Carrying a lower bound's operators from one geometry to the next: one C–C σ and one π bond and one unpaired electron of the propargyl radical with its C1–C2 bond stretched to 1.60 Å

The propargyl radical (C₃H₃, SMILES C#C[CH2], with its heavy atoms numbered from the left), with its C1–C2 bond stretched from 1.22 to 1.60 Å. It lies in the yz plane. We keep 5 electrons in 5 localized ROHF/cc-pVDZ orbitals of the doublet, and freeze the other 16. Filled in the mean field: 1 = σ(C1–C2), 2 = πy(C1–C2). Half filled: 3 = px(C1). Empty: 4 = πy*(C1–C2), 5 = σ*(C1–C2).

Let a_p and b_p remove an up and a down electron from orbital p, and E_pq = a_p†a_q + b_p†b_q. Then H = Σ h_pq E_pq + ½ Σ (pq|rs) (E_pq E_rs − δ_qr E_ps) is defined by these rounded integrals, with h_pq = h_qp and (pq|rs) = (qp|rs) = (rs|pq). Any others are set to zero. That can drop small repulsion integrals. With that and the rounding, this H is only a model of the active space. Energies are in millihartree.
h11 = −2734, h22 = −2003, h33 = −1975, h44 = −1838, h55 = −1956, h15 = −91, h24 = −85
(11|11) = 654, (11|22) = 465, (11|33) = 441, (11|44) = 477, (11|55) = 643, (22|22) = 417, (22|33) = 385, (22|44) = 433, (22|55) = 476, (33|33) = 509, (33|44) = 388, (33|55) = 465, (44|44) = 480, (44|55) = 509, (55|55) = 679
(12|12) = 59, (13|13) = 39, (14|14) = 28, (15|15) = 158, (23|23) = 15, (24|24) = 140, (25|25) = 30, (34|34) = 13, (35|35) = 30, (45|45) = 44
(11|15) = −6, (11|24) = −10, (22|15) = 8, (22|24) = 9, (33|15) = 98, (33|24) = 98, (44|15) = −18, (44|24) = −22, (55|15) = 2, (55|24) = −3
(12|14) = −5, (12|25) = 2, (12|45) = 46, (13|35) = 30, (14|25) = 28, (14|45) = −7, (15|24) = 114, (23|34) = 13

E₀ is the lowest energy of this finite-basis H for 5 electrons with total spin 1/2. ⟨H⟩ is linear in the moments γ_pq = ⟨E_pq⟩ and Γ(pq|rs) = ⟨E_pq E_rs⟩ − δ_qr γ_ps, the spin-free one- and two-electron reduced density matrices (RDMs). As H is real, we can take the state to be real, with γ_pq = γ_qp and Γ(pq|rs) = Γ(rs|pq) = Γ(qp|sr). Minimizing ⟨H⟩ over all values of the moments that meet a chosen set of necessary conditions is a semidefinite program, and gives a lower bound (the variational 2-RDM method, or bootstrap).

Our operators are the excitations E_pq, the triplet excitations M_pq = √6 b_p†a_q, the singlet pairs S_pq = b_q a_p + b_p a_q, the triplet pairs T_pq = √6 a_q a_p, the hole pairs S† and T†, and c_p = √2 a_p and c†. The square roots only clear fractions. Averaging a state over all directions of its spin leaves γ and Γ unchanged, so we always do so, for trial states too. Then γ and Γ determine the averages of our operators' products. Normal ordering gives
⟨E_pq†E_rs⟩ = δ_pr γ_qs + Γ(qp|rs)
⟨S_pq†S_rs⟩ = Γ(pr|qs) + Γ(ps|qr)
For holes, add 2δ_pq w_rs + 2δ_rs w_pq − δ_ps w_rq − δ_rq w_ps to each Γ(pq|rs), where w = δ − γ.

The N-representability conditions that we impose are:
- Sum rules, two for the number of electrons and one for the total spin: Σ γ_pp = 5, Σ_r Γ(pq|rr) = 4γ_pq and Σ Γ(pq|qp) = −4.
- Box bounds: 0 ≤ γ_pp ≤ 2, 0 ≤ Γ(pp|qq) ≤ 4, and any other γ is within ±1 and Γ within ±2.
- ⟨A†A⟩ ≥ 0 for each single operator A above.
- The square O†O has ⟨O†O⟩ ≥ 0 for every real combination O of the operators in a chosen basis, so that their moment matrix ⟨A†B⟩ is positive semidefinite. It has a block for each type of operator, and the constant 1 counts as type E. Complete blocks give the P (S, T), Q (S†, T†) and G (E, M) conditions.

This H is small enough to diagonalize, so we do that first. To make a trial state, we take the main kets of the exact lowest state, and optimize and round their amplitudes. This trial state, which we don't normalize, gives an upper bound. In its kets, pq creates the singlet pair a_p†b_q† + a_q†b_p†, pp creates a_p†b_p†, and a lone p creates a_p†.
ψ = 100|11 22 3⟩ − 23|11 44 3⟩ + 9|11 34 2⟩ − 8|22 55 3⟩ + 4|12 45 3⟩ − 3|13 22 5⟩ − 3|15 24 3⟩ + 3|44 55 3⟩ + 2|11 24 3⟩ − 2|11 55 3⟩
Its energy is U ≈ −7111.492, and its correlation energy, counted from its first ket, is 73. The orbitals hold 1.97, 1.87, 1.00, 0.12 and 0.03 electrons, each rounded separately. By the gap we mean U minus the lower bound, and by a gain or loss a rise or fall of the lower bound. We also solve with complete blocks beforehand, and use that bound and E₀ to judge our progress and decide when to stop.

We start from the 45 operators that come nearest to annihilating ψ, and add 12 by a quick search that, after each solve, takes the candidate with the highest estimated gain per operator. That gives this basis:
Block E: E12, E13, E14, E15, E24, E25, E33, E35, E42, E45, E55
Block M: all but M23, M31, M32, M34, M41, M43, M52 and M53
Block S: S15, S22, S24, S25, S33, S35, S45, S55
Block S†: all but S22†, S23†, S25†, S34†, S45† and S55†
Block T: T15, T24, T25, T35, T45
Block T†: T12†, T13†, T14†, T15†, T24†
Block c: c5
Block c†: c1†
The bound is then −7258.3.

At each step we look for single operators or small groups that would rule out the current minimizer, and shortlist them, mainly by cheap estimates that use ψ. We try each candidate by solving again, and keep the one that raises the bound most per operator. Those that we show or work through are picked afterwards: the winner, and a sample that favours large gains and violations. Choices are made before rounding, and ties or very near ties are broken arbitrarily. Gains, losses and computed bounds follow from the rounded gaps, so a very small gain or loss shows as zero. Moments, matrix entries, weights and other diagnostics are each rounded from unrounded values, so they can disagree in the last digits, or show as zero when small. Numbers are computed in floating point unless they are called proved. Proved bounds are rounded outwards, and the windows between them come from the printed numbers, as do percentages. By the minimizer we mean the optimal moments, taken near their analytic centre if they aren't unique.

In tables, O combines the new operators, and perhaps some already in the basis, so that its square has a negative average at the minimizer.

Steps 1 to 7, showing only what we keep:
step | gap | add | O | ⟨O†O⟩ | in ψ | gain
1 | 146.8 | 1 | E24 + E33 + 0.4 E42 − 1 | −0.86 | 0.077 | 49.3
2 | 97.5 | E51 | E15 + 0.8 E24 + 0.4 E42 + 0.4 E51 | −0.26 | 0.16 | 30.4
3 | 67.1 | E54 | E12 + 0.8 E54 | −0.40 | 0.015 | 29.1
4 | 38.0 | S44 | S44 + 0.8 S33 + 0.4 S22 | −1.0 | 0.11 | 6.7
5 | 31.3 | S22† | S33† + 0.8 S22† | −0.63 | 0.13 | 6.2
6 | 25.08 | S55† | S11† + 0.5 S22† + 0.2 S44† + 0.2 S55† | −0.094 | 0.075 | 3.92
7 | 21.16 | E11 | E33 − 0.5 E11 − 0.5 E55 | −0.050 | 0.0004 | 2.76

With 7 operators added, the gap is 18.40. We stop here, and accept this gap against the 11.20 that complete blocks would leave. We try removing each operator in turn, and drop 24 that add little. We keep these, with a gap of 18.84:
Block E: 1, E11, E12, E15, E24, E25, E33, E42, E51, E54, E55
Block M: all but M13, M23, M31, M32, M34, M35, M41, M43, M45, M52 and M53
Block S: S15, S22, S24, S33, S44, S55
Block S†: all but S12†, S14†, S23†, S25†, S34† and S45†

The dual solution is a certificate: it writes ⟨H⟩ as the bound plus nonnegative terms, such as weighted squares. A term's slack is its value in ψ, so the slacks add up to the gap and show where the bound, or ψ, falls short. In a tight certificate, an operator's square can therefore have a large weight only if the operator nearly annihilates ψ. A certificate's split into squares isn't unique, so squares that we quote in different places can come from different splits.

The sum-of-squares certificate for the conditions that we chose, rounded to rational numbers and verified in exact arithmetic, proves E₀ ≥ −7130.33. These are some of its main squares:
weight | operator | slack
311 | E15 + 0.45 E24 + 0.25 E42 − 0.41 + … | 2.3
186 | E12 + 0.62 E54 − 0.18 E25 | 0.9
72 | M15 + 0.45 M24 − 0.21 M33 + 0.18 M11 + … | 5.1
47 | S11† + 0.47 S22† + 0.21 S33† + 0.15 S24† + … | 0.8
To see why E15 and E42 go together, note that E15|15 24 3⟩ = 2 E42|11 22 3⟩ and E15|12 45 3⟩ = −E42|11 22 3⟩. In ψ, |15 24 3⟩, |12 45 3⟩ and |11 22 3⟩ have amplitudes −3, 4 and 100, so they cancel in E15 + 0.1 E42. Its square averages to 0.013 in ψ, against 0.033 for E15 alone.
Since E12 puts an electron into the nearly full σ(C1–C2), it nearly annihilates ψ, and its square averages to only 0.036 there.
Since M15 puts an electron into the nearly full σ(C1–C2), it nearly annihilates ψ, and its square averages to only 0.051 there.

With the trial state, we have proved −7130.33 ≤ E₀ ≤ −7111.49, a window of 18.84, or 26% of ψ's correlation energy. Our earlier diagonalization gave E₀ ≈ −7113.01, so the lower bound is off by 17.32 and the upper by 1.52.

The next geometry: one C–C σ and one π bond and one unpaired electron of the propargyl radical with its C1–C2 bond stretched to 1.90 Å. We number each geometry's orbitals to match the last as well as we can, by their names, integrals and mean-field density, and carry each operator over by those numbers. H now has these integrals:
h11 = −2402, h22 = −1840, h33 = −1917, h44 = −1733, h55 = −1975, h15 = −112, h24 = −107
(11|11) = 570, (11|22) = 416, (11|33) = 405, (11|44) = 439, (11|55) = 575, (22|22) = 387, (22|33) = 380, (22|44) = 403, (22|55) = 438, (33|33) = 548, (33|44) = 366, (33|55) = 455, (44|44) = 457, (44|55) = 472, (55|55) = 626
(12|12) = 46, (13|13) = 29, (14|14) = 28, (15|15) = 163, (23|23) = 15, (24|24) = 145, (25|25) = 27, (34|34) = 12, (35|35) = 30, (45|45) = 38
(11|15) = −18, (11|24) = −18, (22|15) = 15, (22|24) = 20, (33|15) = 116, (33|24) = 119, (44|15) = −29, (44|24) = −33, (55|15) = 12, (55|24) = 6
(12|14) = −9, (12|25) = 3, (12|45) = 38, (13|35) = 27, (14|25) = 25, (14|45) = −11, (15|24) = 120, (23|34) = 13

As before, we first diagonalize H, solve with complete blocks, and make a trial state:
ψ = 50|11 22 3⟩ − 15|11 44 3⟩ + 7|11 34 2⟩ − 6|22 55 3⟩ + 4|12 45 3⟩ − 3|13 22 5⟩ + 3|44 55 3⟩ + |13 44 5⟩ − |15 24 3⟩ − |34 55 2⟩
Its energy is U ≈ −6449.704, and its correlation energy, counted from its first ket, is 104. The orbitals hold 1.93, 1.78, 1.00, 0.22 and 0.07 electrons.

With the same 40 operators, the bound is −6493.4 and the gap is 43.7. This is what removing some of them would lose, for the last H and for this one:
operator | loss before | loss now
M15 | 30.3 | 39.8
M33 | 55.3 | 45.8
S33 | 7.37 | 5.1
S44 | 64.2 | 45.2
S22† | 8.97 | 10.6
S24† | 0.82 | 0.4

If a square averages to −v at the minimizer, forcing it up to zero should raise the bound by about kv²/2, where k is its stiffness. A new operator often gains more than that, since it allows other squares too. One extra solve gives the stiffness of every square: 1/k = gᵀ(∇²Φ)⁻¹g, where g is the gradient of that average with respect to the independent moments, and Φ = −μ Σ log det is the interior-point solver's barrier, summed over the blocks and scalar inequalities, at the central path's point with μ = gap/200. These estimates can be a poor guide, so we leave them out at steps where box bounds account for much of the gap.

Step 1. The gap is 43.7. We try 22 candidates, and show 11.
(a) The minimizer has Γ(23|34) = −0.83 (−0.20 in ψ; coefficient 26 in ⟨H⟩, counting every term with this moment) and Γ(22|33) = 1.47 (1.78 in ψ). For A = S23† and B = S34†,
⟨A†A⟩ = 2 − γ22 − γ33 + Γ(22|33) + Γ(23|32) = 0.06
⟨A†B⟩ = −γ24 + Γ(23|34) + Γ(24|33) = −0.86, ⟨B†B⟩ = 2 − γ33 − γ44 + Γ(33|44) + Γ(34|43) = 1.07
So O = A + 0.6B has ⟨O†O⟩ = −0.59, against 0.21 in ψ.
Adding S23† and S34† would give the enlarged matrix the lowest eigenvalue −0.44, whose eigenvector's square has stiffness 110, which suggests a gain of 11. They gain 6.3, though neither helps alone.
(b) The minimizer has Γ(15|22) = −0.27 (0.10 in ψ; coefficient 30 in ⟨H⟩). For A = E15, B = E22, C = E11 and D = E51,
⟨A†A⟩ = γ55 + Γ(15|51) = 0.16
⟨A†B⟩ = Γ(15|22) = −0.27, ⟨B†B⟩ = γ22 + Γ(22|22) = 2.86
⟨A†C⟩ = γ15 + Γ(11|15) = 0.10, ⟨B†C⟩ = Γ(11|22) = 2.90, ⟨C†C⟩ = γ11 + Γ(11|11) = 3.68
⟨A†D⟩ = Γ(15|15) = −0.28, ⟨B†D⟩ = Γ(15|22) = −0.27, ⟨C†D⟩ = Γ(11|15) = 0.06, ⟨D†D⟩ = γ11 + Γ(15|51) = 1.88
So O = A + 0.6B − 0.5C + 0.2D has ⟨O†O⟩ = −0.17, against 0.18 in ψ.
Adding E22 would give eigenvalue −0.22 and stiffness 270, so we expect 6.5. It gains 14.2.
(c) The minimizer has Γ(14|41) = −0.48 (−0.21 in ψ; coefficient 28 in ⟨H⟩), Γ(25|52) = −0.14 (−0.05 in ψ; coefficient 27 in ⟨H⟩), Γ(14|52) = −0.045 (0.00 in ψ; coefficient 50 in ⟨H⟩), γ44 = 0.49 and γ55 = 0.14. For O = E25 + 0.9 E14,
⟨O†O⟩ = [γ55 + Γ(25|52)] + 0.81[γ44 + Γ(14|41)] + 1.8Γ(14|52) = 0.000 + 0.008 − 0.081 = −0.073, against 0.024 in ψ.
Adding E14 would give eigenvalue −0.061 and stiffness 140, so we expect 0.3. It gains 0.7.
Gains from other candidates: E41 → 2.1; E44 → 14.2; M52 → 3.6; S11 → 1.5; S14 and S25 → 3.7; S14 and S45 → 0.9; S23 and S34 → 5.7; S14† and S25† → 5.0.
We keep E22, which counts the electrons in πy(C1–C2). The new certificate has E22 in the square of E15 + 0.64 E24 + 0.13 E22 − 0.68 + …, with weight 191.

Step 2. The gap is 29.46. We try 22 candidates, and show 11.
Slack in each block or other part of the certificate, leaving out any that rounds to zero: single operators 1.4, E 6.5, M 15.0, S 3.2, S† 3.4.
Terms with most slack, taking at most one from each block: the square of M15 + 0.88 M24 − 0.46 M33 − 0.25 M42 + … with weight 23 has 8; the square of E15 + 0.57 E24 + 0.45 E33 − 0.65 + … with weight 222 has 4.1; the square of S24 + 0.7 S55 + 0.56 S15 + 0.44 S33 + … with weight 15 has 2.2.
(a) The minimizer has Γ(25|52) = −0.121 (−0.05 in ψ; coefficient 27 in ⟨H⟩), Γ(14|25) = −0.27 (−0.11 in ψ; coefficient 50 in ⟨H⟩), γ11 = 1.87, γ55 = 0.121 and Γ(14|41) = −0.32. For O = E25 + 0.2 E41,
⟨O†O⟩ = [γ55 + Γ(25|52)] + 0.04[γ11 + Γ(14|41)] + 0.4Γ(14|25) = 0.000 + 0.062 − 0.108 = −0.046, against 0.037 in ψ.
Adding E41 would give eigenvalue −0.047 and stiffness 1100, so we expect 1.2. It gains 1.41.
(b) The minimizer has Γ(25|25) = −0.299 (0.00 in ψ; coefficient 27 in ⟨H⟩), Γ(11|11) = 1.84, Γ(12|12) = 0.05, Γ(14|14) = −0.22, Γ(15|15) = −0.24, Γ(22|22) = 1.56, Γ(24|24) = −0.35, Γ(44|44) = 0.20, Γ(45|45) = −0.006 and Γ(55|55) = 0.099. For O = S55 + 0.6 S44 + 0.3 S22 + 0.2 S11,
⟨O†O⟩ = 2Γ(55|55) + 0.72Γ(44|44) + 0.18Γ(22|22) + 0.08Γ(11|11) + 2.4Γ(45|45) + 1.2Γ(25|25) + 0.8Γ(15|15) + 0.72Γ(24|24) + 0.48Γ(14|14) + 0.24Γ(12|12) = 0.770 (diagonal) − 0.911 (cross terms) = −0.141, against 0.071 in ψ.
Adding S11 would give eigenvalue −0.11 and stiffness 490, so we expect 3.0. It gains 2.27.
(c) The minimizer has Γ(14|52) = 0.15 (0.00 in ψ; coefficient 50 in ⟨H⟩) and γ44 = 0.32. For O = E14 − E25,
⟨O†O⟩ = [γ44 + Γ(14|41)] + [γ55 + Γ(25|52)] − 2Γ(14|52) = 0.00 + 0.00 − 0.30 = −0.30, against 0.027 in ψ.
Adding E14 would give eigenvalue −0.18 and stiffness 140, so we expect 2.3. It gains 4.41.
Gains from other candidates: E23 and E43 → 3.60; E32 and E34 → 2.33; M41 and M52 → 3.05; M45 → 0.96; M52 → 1.06; S14† and S25† → 0.36; S23† and S34† → 3.86; T15† and T24† → 1.48.
We keep E14, which moves an electron from πy*(C1–C2) to σ(C1–C2). The new certificate has E14 in the square of E14 − 0.71 E12 − 0.54 E54 − 0.43 E25, with weight 30, and its cross terms with E14 supply −43 of the coefficient −214 of γ24 in ⟨H⟩.

With 2 operators added, the gap is 25.05. We stop here, and accept this gap against the 15.07 that complete blocks would leave. We try removing each operator in turn, and drop M12, M14, M21, M25, M54 and S15†, which add little. The gap is then 25.19.

The sum-of-squares certificate for the conditions that we chose, rounded to rational numbers and verified in exact arithmetic, proves E₀ ≥ −6474.90. These are some of its main squares:
weight | operator | slack
229 | E15 + 0.55 E24 + 0.45 E33 − 0.65 + … | 3.7
119 | E12 + 0.71 E54 − 0.17 E14 + … | 1.4
83 | E11 + 0.98 E55 + 0.05 E33 − 2 + … | 0.02
38 | M15 + 0.57 M24 − 0.31 M33 − 0.31 M11 + … | 4.9
The sum E11 + E55 counts the electrons in σ(C1–C2) and σ*(C1–C2) together, and that number fluctuates much less than its parts: its variance is 0 in ψ, against 0.094 for E11 alone.

With the trial state, we have proved −6474.90 ≤ E₀ ≤ −6449.70, a window of 25.20, or 24% of ψ's correlation energy. Our earlier diagonalization gave E₀ ≈ −6451.81, so the lower bound is off by 23.09 and the upper by 2.11.

The next geometry: 5 electrons in 5 orbitals of the propargyl radical with its C1–C2 bond stretched to 2.70 Å. The orbitals are now 1 = py(C1), 2 = sp(C2), 3 = px(C1), 4 = py(C2), 5 = sp(C1). H now has these integrals:
h11 = −1743, h22 = −1872, h33 = −1766, h44 = −1422, h55 = −1928, h14 = 30, h25 = −84
(11|11) = 523, (11|22) = 237, (11|33) = 485, (11|44) = 195, (11|55) = 509, (22|22) = 607, (22|33) = 235, (22|44) = 531, (22|55) = 323, (33|33) = 555, (33|44) = 190, (33|55) = 524, (44|44) = 602, (44|55) = 255, (55|55) = 666
(12|12) = 4, (13|13) = 27, (14|14) = 9, (15|15) = 35, (23|23) = 3, (24|24) = 82, (25|25) = 47, (35|35) = 37, (45|45) = 6
(11|14) = −42, (11|25) = 61, (22|14) = 29, (22|25) = −88, (33|14) = −38, (33|25) = 64, (44|14) = 38, (44|25) = −87, (55|14) = −33, (55|25) = 75
(12|15) = 9, (12|24) = 11, (12|45) = −3, (13|34) = −3, (14|25) = −15, (15|45) = −4, (23|35) = 9, (24|45) = −21

As before, we first diagonalize H, solve with complete blocks, and make a trial state:
ψ = 10|11 22 3⟩ + 9|14 25 3⟩ + 8|14 22 3⟩ + 4|13 22 4⟩ + 3|13 25 4⟩ + 3|15 24 3⟩ + 2|11 25 3⟩ + 2|14 35 2⟩ − 2|22 55 3⟩ + |11 35 2⟩ − |11 44 3⟩ − |14 55 3⟩ − |22 44 3⟩
Its energy is U ≈ −5565.598, and its correlation energy, counted from its first ket, is 50. The orbitals hold 1.27, 1.53, 1.00, 0.71 and 0.49 electrons.

With the same 36 operators, the bound is −5875 and the gap is 309. This is what removing some of them would lose, for the last H and for this one:
operator | loss before | loss now
E11 | 9.3 | 1386
E24 | 266.6 | 144
E54 | 25.8 | 172
E55 | 8.5 | 1244
M42 | 32.5 | 0
S44† | 56.5 | 18

Step 1. The gap is 309. We try 28 candidates, and show 11.
(a) The minimizer has Γ(23|53) = −2 (0.00 in ψ; coefficient 18 in ⟨H⟩), γ22 = 1.55, γ33 = 0.99, γ55 = 0.57, Γ(22|55) = 0.64, Γ(25|52) = 0.29 and Γ(33|33) = 0. For O = S33† + 0.9 S25†,
⟨O†O⟩ = [4 − 4γ33 + 2Γ(33|33)] + 0.81[2 − γ22 − γ55 + Γ(22|55) + Γ(25|52)] + 3.6Γ(23|53) = 0.04 + 0.66 − 7.20 = −6.50, against 0.57 in ψ.
Adding S25† would constrain Γ(23|53), whose box-bound term has slack 36. It gains 55.
(b) The minimizer has Γ(14|22) = −2 (0.67 in ψ; coefficient 58 in ⟨H⟩). For A = E25, B = E22 and C = E41,
⟨A†A⟩ = γ55 + Γ(25|52) = 0.86
⟨A†B⟩ = γ25 + Γ(22|25) = 1.03, ⟨B†B⟩ = γ22 + Γ(22|22) = 2.73
⟨A†C⟩ = Γ(14|25) = 0.66, ⟨B†C⟩ = Γ(14|22) = −2, ⟨C†C⟩ = γ11 + Γ(14|41) = 1.88
So O = A − 0.9B − 0.9C has ⟨O†O⟩ = −1.7, against 2.5 in ψ.
Adding E41 would constrain Γ(14|22) and γ14, whose box-bound terms have slack 32 + 29 = 61. It gains 111.
Gains from other candidates: E21 → 61; E23, E35 and E53 → 64; E23 and E53 → 28; M12 → 29; M13 and M34 → 10; M14 → 63; M54 → 51; S14 → 57; S25 → 52.
We keep E41, which moves an electron from py(C1) to py(C2).

Step 2. The gap is 198.2. We try 28 candidates.
Terms with most slack: 18(2 + Γ(23|53)) has 36; 18(2 + Γ(23|35)) has 28; the square of E24 + 0.83 E42 − 0.76 E54 + 0.25 E12 + … with weight 32 has 26.
The off-diagonal moments that lower the minimizer's energy most, relative to ψ, are Γ(11|25) = −0.04 (0.52 in ψ; coefficient 122 in ⟨H⟩), Γ(24|54) = 0.99 (−0.01 in ψ; coefficient −42 in ⟨H⟩) and Γ(25|33) = 0.13 (0.44 in ψ; coefficient 128 in ⟨H⟩).
As a check, we then solve for each operator not yet in block E, with these gains: E13 → 0.0; E21 → 15.1; E23 → 0.0; E31 → 0.0; E32 → 0.0; E34 → 0.0; E35 → 0.0; E43 → 0.0; E44 → 0.0; E45 → 24.5; E52 → 3.1; E53 → 0.0.
And for each not yet in block M: M12 → 0.2; M13 → 0.0; M14 → 11.5; M21 → 2.0; M23 → 0.0; M25 → 27.6; M31 → 0.0; M32 → 0.0; M34 → 0.0; M35 → 0.0; M41 → 5.9; M43 → 0.0; M45 → 12.3; M52 → 14.7; M53 → 0.0; M54 → 5.7.
And for each not yet in block S: S11 → 0.9; S12 → 0.1; S13 → 0.0; S14 → 14.2; S23 → 0.0; S25 → 54.3; S34 → 0.0; S35 → 0.0; S45 → 0.1.
And for each not yet in block S†: S12† → 1.9; S14† → 12.7; S15† → 0.4; S23† → 27.9; S25† → 55.2; S34† → 10.2; S45† → 0.0.
The best of these is also the best of our candidates. We keep S25†, which puts a singlet pair into sp(C2) and sp(C1). The new certificate has S25† in the square of S25† − 0.54 S22† + 0.43 S55† + 0.26 S33† + …, with weight 17, and its cross terms with S25† supply all of the coefficient 18 of Γ(23|53) in ⟨H⟩.

Step 3. The gap is 143.0. We try 28 candidates, and show 6.
Slack by part: box bounds 52, single operators 14, E 38, M 22, S 2, S† 15.
Terms with most slack: 18(2 + Γ(23|35)) has 28; the square of M22 + 0.93 M44 + 0.52 M11 + 0.49 M55 + … with weight 19 has 22; 6.0(2 − Γ(13|43)) has 12.
Off the diagonal, the energy is lowered most by Γ(11|25) = 0.10 (0.52 in ψ; coefficient 122 in ⟨H⟩), Γ(14|22) = 0.14 (0.67 in ψ; coefficient 58 in ⟨H⟩), Γ(23|35) = −2 (−0.42 in ψ; coefficient 18 in ⟨H⟩) and Γ(14|55) = 0.35 (0.10 in ψ; coefficient −66 in ⟨H⟩).
add | O | ⟨O†O⟩ | in ψ | gain
E13, E31, E34 | E34 − 0.9 E31 − 0.8 E13 | −6.1 | 0.47 | 22.4
M12 | M15 − 0.9 M24 − 0.5 M12 − 0.3 M51 | −0.70 | 1.2 | 0.8
M14 | M14 + 0.7 M33 | −4.4 | 1.3 | 19.5
M25 | M25 − 0.7 M33 | −3.7 | 1.2 | 29.8
S14 | S33 − 0.9 S14 | −6.3 | 0.81 | 11.1
S34† | S13† − 0.7 S34† | −2.0 | 0.59 | 10.3
We keep M25, which moves an electron from sp(C1) to sp(C2) and flips its spin.

Step 4. The gap is 113.2. We try 26 candidates, and show 10.
add | lowest eigenvector of the enlarged matrix | eigenvalue −v | eigenvector's square in ψ | k | kv²/2 | gain
E13, E31, E34 | 0.7 E34 − 0.6 E31 − 0.5 E13 | −2.5 | 0.20 | 41 | 128 | 22.7
E21 | 0.6 E21 + 0.6 E24 − 0.4 E54 + 0.3 E51 + … | −1.0 | 0.20 | 54 | 27 | 16.8
M12 | 0.6 M15 − 0.6 M24 − 0.4 M12 − 0.2 M51 + … | −0.34 | 0.49 | 10 | 0.6 | 0.6
M14 | 0.8 M14 + 0.5 M33 − 0.3 M22 + 0.1 M44 + … | −3.4 | 0.86 | 10 | 58 | 22.5
M54 | 0.6 M54 + 0.6 M24 − 0.4 M15 + 0.2 M51 + … | −0.60 | 0.50 | 8.6 | 1.5 | 2.0
S11 | 0.7 S55 + 0.5 S44 + 0.5 S11 + 0.1 S22 + … | −0.17 | 0.12 | 22 | 0.3 | 0.9
S12 | 0.9 S24 + 0.5 S12 + … | −0.29 | 0.78 | 30 | 1.3 | 1.8
S14 | 0.7 S33 − 0.7 S14 − 0.05 S44 − 0.04 S55 + … | −3.5 | 0.44 | 13 | 80 | 11.2
S14† | 0.7 S33† − 0.7 S14† − 0.09 S44† − 0.05 S25† + … | −3.5 | 0.35 | 15 | 92 | 12.4
S23† | 0.8 S35† + 0.6 S23† | −0.18 | 0.12 | 73 | 1.2 | 0.8
We keep M14, which moves an electron from py(C2) to py(C1) and flips its spin.

Steps 5 to 7, showing only what we keep:
step | gap | add | O | ⟨O†O⟩ | in ψ | gain
5 | 90.7 | S14† | S33† − 0.9 S14† | −6.3 | 0.82 | 12.9
6 | 77.8 | E21 | E51 + 0.9 E21 − 0.7 E54 | −0.74 | 0.33 | 7.2
7 | 70.6 | E45 | E24 − 0.4 E45 + 0.2 E42 | −0.11 | 0.060 | 5.9

With 7 operators added, the gap is 64.7. We stop here, and accept this gap against the 41.2 that complete blocks would leave. We try removing each operator in turn, and drop 11 that add little. We keep these, with a gap of 66.1:
Block E: all but E12, E13, E23, E31, E32, E34, E35, E43, E44, E52 and E53
Block M: M11, M14, M22, M25, M33, M44, M55
Block S: S33, S44, S55
Block S†: S11†, S14†, S22†, S25†, S33†, S44†, S55†

The sum-of-squares certificate for the conditions that we chose, rounded to rational numbers and verified in exact arithmetic, proves E₀ ≥ −5631.7. These are some of its main squares:
weight | operator | slack
345 | E33 + 0.97 E11 + 0.92 E55 − 3 + … | 8
48 | E55 + 0.64 E25 + 0.28 E22 − 1.57 + … | 4
18 | M22 + 0.81 M44 + 0.48 M55 + 0.42 M11 + … | 18
15 | E15 + 0.71 E51 + 0.53 E21 − 0.39 E54 + … | 2

With the trial state, we have proved −5631.7 ≤ E₀ ≤ −5565.5, a window of 66.2, or 1.3 times ψ's correlation energy. Our earlier diagonalization gave E₀ ≈ −5570.8, so the lower bound is off by 60.9 and the upper by 5.3.

Here is a summary, with the gap that each H has if we give it the final basis, or complete blocks:
C1–C2 in Å | gap at first | added | dropped | kept | gap then | with the final basis | with complete blocks
1.6 | 146.8 | 7 | 24 | 40 | 18.84 | 385 | 11.20
1.9 | 43.7 | 2 | 6 | 36 | 25.19 | 371 | 15.07
2.7 | 309 | 7 | 11 | 32 | 66.1 | 66.1 | 41.2